Building the Kantorovich potential of three electrons on 6 sites of a square lattice

A finite lattice model has three electrons, at most one per site. The sites are A (0,0), B (0,1), C (0,2), D (1,2), E (0,3), F (1,3):

  A
  B
  C D
  E F

The screened pair energy 200 exp(−r/2)/r is rounded to w = 121, 70, 37, 29, 15, 13 at squared distances r² = 1, 2, 4, 5, 9, 10. The mean occupations are ρ = A 0.1, B 0.15, C 0.45, D 0.4, E 0.95, F 0.95. A plan is a mixture of configurations (lists of occupied sites) with these means, and V is the least mean repulsion of any plan. No quantum state with these occupations has less.

The pair energies are
    B   C   D   E   F
A 121  37  29  15  13
B     121  70  37  29
C         121 121  70
D              70 121
E                 121

Given any potential u on the sites, call a configuration's repulsion minus its sum of u its net energy. If c is the lowest of the 20 net energies, averaging gives V ≥ c + Σ u_i ρ_i. Start from the Hartree potential Σ_{j≠i} w_ij ρ_j, rounded: u = A 73, B 157, C 252, D 249, E 204, F 201. The lowest is BDE, with c = 177 − 157 − 249 − 204 = −433, so V ≥ −433 + 628.6 = 195.6.

If every lowest configuration has at most k electrons in a set S, but ρ(S) > k, raising u on S by δ gains δ(ρ(S) − k), until a fuller configuration ties. Each step scans many sets for an S with a large gain. It lists the configurations that are lowest, then one that ties with them soonest and its present net energy.
1. S = EF has ρ = 1.9 but gets 1 from BDE. BEF has 2 there, at 187 − 157 − 204 − 201 = −375, so δ = 58. Now u = (73, 157, 252, 249, 262, 259), c = −491, V ≥ 247.8.
2. S = CDEF has ρ = 2.75 but gets 2 from BDE, BEF. CEF has 3 there, at 312 − 252 − 262 − 259 = −461, so δ = 30. Now u = (73, 157, 282, 279, 292, 289), c = −551, V ≥ 270.3.
3. S = A has ρ = 0.1 but gets none from BDE, BEF, CEF. ADE has 1 there, at 114 − 73 − 279 − 292 = −530, so δ = 21. Now u = (94, 157, 282, 279, 292, 289), c = −551, V ≥ 272.4.
4. S = DF has ρ = 1.35 but gets 1 from ADE, BDE, BEF, CEF. DEF has 2 there, at 312 − 279 − 292 − 289 = −548, so δ = 3. Now u = (94, 157, 282, 282, 292, 292), c = −554, V ≥ 273.45.
5. S = AF has ρ = 1.05 but gets at most 1 from ADE, BDE, BEF, CEF, DEF. ACF has 2 there, at 120 − 94 − 282 − 292 = −548, so δ = 6. Now u = (100, 157, 282, 282, 292, 298), c = −560, V ≥ 273.75.

The lowest configurations can now be mixed into ρ, and such a plan attains the bound:
probability | configuration | repulsion | sum of u
0.4 | CEF | 121 + 70 + 121 = 312 | 872
0.35 | DEF | 70 + 121 + 121 = 312 | 872
0.15 | BEF | 37 + 29 + 121 = 187 | 747
0.05 | ACF | 37 + 13 + 70 = 120 | 680
0.05 | ADE | 29 + 15 + 70 = 114 | 674
Hence V = 0.4·312 + 0.35·312 + 0.15·187 + 0.05·120 + 0.05·114 = 273.75, which is 40.54 below the mean field, Σ_{i<j} w_ij ρ_i ρ_j ≈ 314.29. Relative to that 40.54, the gap was 193% initially, 64% after step 1, 3.3% after step 3 and 0.74% after step 4.

An error in the potential leaves the bound valid, at this price:
change | a lowest configuration | change in c | change in Σ u_i ρ_i | loss
u_E + 5 | ADE | −5 | 4.75 | 0.25
u_E − 5 | ACF | 0 | −4.75 | 4.75
u_F + 5 | ACF | −5 | 4.75 | 0.25
u_F − 5 | ADE | 0 | −4.75 | 4.75
u_C + 5 | ACF | −5 | 2.25 | 2.75
u_C − 5 | ADE | 0 | −2.25 | 2.25
u_D + 5 | ADE | −5 | 2 | 3
u_D − 5 | ACF | 0 | −2 | 2